Temple's inequality by Wick ordering in two dimensions

(a) A particle in two dimensions has H = −∇² + V with V = x⁴/5 − x²y²/5 + y⁴/10 + x² + y² (ħ²/2m = 1). E₀ is its lowest energy. Enclose E₀ from the mean and variance of H in a Gaussian.
(b) As in (a), with V = x⁴/4 − x²y²/5 + y⁴/10 + x² + y².
(c) As in (a), with V = x⁴ − x²y²/5 + y⁴/10 + x² + y².

Bounds are rounded outwards (lower ones down, upper ones up), and energy variances are rounded up. Gaps and percentages come from the rounded numbers as printed.

(a) The ground state is unchanged by every reversal of coordinates that keeps V; let E₁ be the next such level. With V₀ = x² + y²,
  V − V₀ = (1/5)(x² − y²/2)² + y⁴/20
V₀'s first such excited state is the one that grows as x² times its Gaussian, at 1 + 1 + 2 + 2 = 6, so E₁ ≥ 6 = ρ. If E₁ ≥ ρ, then (H − E₀)(H − ρ) ≥ 0, so a state of mean energy η < ρ and variance σ² gives Temple's bounds η − σ²/(ρ − η) ≤ E₀ ≤ η.

If a Gaussian φ² gives x the variance α, the Wick powers :x²: = x² − α, :x³: = x³ − 3αx and :x⁴: = x⁴ − 6αx² + 3α² are orthogonal, with ⟨(:xⁿ:)²⟩ = n!αⁿ. Mixed powers are their products. In them, the constant term of Hφ/φ is η and the rest gives σ².

Take φ = e^(−x²/2 − y²/2), with variances (1/2, 1/2). Then
  Hφ/φ = x⁴/5 − x²y²/5 + y⁴/10 + 2
    = (1/5):x⁴: − (1/5):x²y²: + (1/10):y⁴: + (1/2):x²: + (1/5):y²: + 87/40
  σ² = (1/5)²(3/2) + (1/5)²(1/4) + (1/10)²(3/2) + (1/2)²(1/2) + (1/5)²(1/2) ≤ 0.23
with 54% of that from :x²:. So η = 87/40 and E₀ ≥ 87/40 − 0.23/(6 − 87/40) = 12943/6120 > 2.1148.

Take φ = e^(−3x²/5 − 11y²/20), with variances (5/12, 5/11). Then
  Hφ/φ = x⁴/5 − x²y²/5 + y⁴/10 − 11x²/25 − 21y²/100 + 23/10
    = (1/5):x⁴: − (1/5):x²y²: + (1/10):y⁴: − (17/550):x²: − (17/825):y²: + 20807/9680
  σ² = (1/5)²(625/864) + (1/5)²(625/4356) + (1/10)²(15000/14641) + (17/550)²(25/72) + (17/825)²(50/121) ≤ 0.0455
with 64% of that from :x⁴:. So η = 20807/9680 and E₀ ≥ 20807/9680 − 0.0455/(6 − 20807/9680) > 2.1376.

So 2.1376 ≤ E₀ ≤ 2.1495, a gap of 0.55% of the zero-point energy. Numerically (uncertified) E₀ ≈ 2.14510. On the same scale the lower bounds 2.1148 and 2.1376 miss it by 1.4% and 0.35%, and the upper bounds 2.1750 and 2.1495 by 1.4% and 0.21%.

(b) With V₀ = x² + y²,
  V − V₀ = (1/4)(x² − 2y²/5)² + 3y⁴/50
V₀'s first such excited state is the one that grows as x² times its Gaussian, at 1 + 1 + 2 + 2 = 6, so E₁ ≥ 6 = ρ.

Take φ = e^(−3x²/4 − y²/2), with variances (1/3, 1/2). Then
  Hφ/φ = x⁴/4 − x²y²/5 + y⁴/10 − 5x²/4 + 5/2
    = (1/4):x⁴: − (1/5):x²y²: + (1/10):y⁴: − (17/20):x²: + (7/30):y²: + 53/24
  σ² = (1/4)²(8/27) + (1/5)²(1/9) + (1/10)²(3/2) + (17/20)²(2/9) + (7/30)²(1/2) ≤ 0.226
with 71% of that from :x²:. So η = 53/24 and E₀ ≥ 53/24 − 0.226/(6 − 53/24) > 2.1487.

Take φ = e^(−5x²/8 − 7y²/12), with variances (2/5, 3/7). Then
  Hφ/φ = x⁴/4 − x²y²/5 + y⁴/10 − 9x²/16 − 13y²/36 + 29/12
    = (1/4):x⁴: − (1/5):x²y²: + (1/10):y⁴: − (27/560):x²: − (1159/6300):y²: + 2561/1176
  σ² = (1/4)²(384/625) + (1/5)²(144/1225) + (1/10)²(1944/2401) + (27/560)²(8/25) + (1159/6300)²(18/49) ≤ 0.0644
with 60% of that from :x⁴:. So η = 2561/1176 and E₀ ≥ 2561/1176 − 0.0644/(6 − 2561/1176) > 2.1608.

So 2.1608 ≤ E₀ ≤ 2.1778, a gap of 0.78% of the zero-point energy. Numerically (uncertified) E₀ ≈ 2.17000. On the same scale the lower bounds 2.1487 and 2.1608 miss it by 0.98% and 0.42%, and the upper bounds 2.2084 and 2.1778 by 1.8% and 0.36%.

(c) With V₀ = 9x²/4 + y²,
  V − V₀ = (x² − y²/10 − 5/8)² + (9/100)(y² − 25/36)² − 125/288
V₀'s first such excited state is the one that grows as y² times its Gaussian, at 3/2 + 1 + 2 + 2 = 13/2, so E₁ ≥ 13/2 − 125/288 > 6 = ρ.

Take φ = e^(−x² − y²/2), with variances (1/4, 1/2). Then
  Hφ/φ = x⁴ − x²y²/5 + y⁴/10 − 3x² + 3
    = :x⁴: − (1/5):x²y²: + (1/10):y⁴: − (8/5):x²: + (1/4):y²: + 199/80
  σ² = (3/32) + (1/5)²(1/16) + (1/10)²(3/2) + (8/5)²(1/8) + (1/4)²(1/2) ≤ 0.463
with 69% of that from :x²:. So η = 199/80 and E₀ ≥ 199/80 − 0.463/(6 − 199/80) > 2.355.

Take φ = e^(−5x²/6 − 7y²/12), with variances (3/10, 3/7). Then
  Hφ/φ = x⁴ − x²y²/5 + y⁴/10 − 16x²/9 − 13y²/36 + 17/6
    = :x⁴: − (1/5):x²y²: + (1/10):y⁴: − (4/63):x²: − (1033/6300):y²: + 8984/3675
  σ² = (243/1250) + (1/5)²(81/1225) + (1/10)²(1944/2401) + (4/63)²(9/50) + (1033/6300)²(18/49) ≤ 0.216
with 90% of that from :x⁴:. So η = 8984/3675 and E₀ ≥ 8984/3675 − 0.216/(6 − 8984/3675) > 2.383.

So 2.383 ≤ E₀ ≤ 2.445, a gap of 2.6% of the zero-point energy. Numerically (uncertified) E₀ ≈ 2.4296. On the same scale the lower bounds 2.355 and 2.383 miss it by 3.1% and 1.9%, and the upper bounds 2.488 and 2.445 by 2.4% and 0.63%.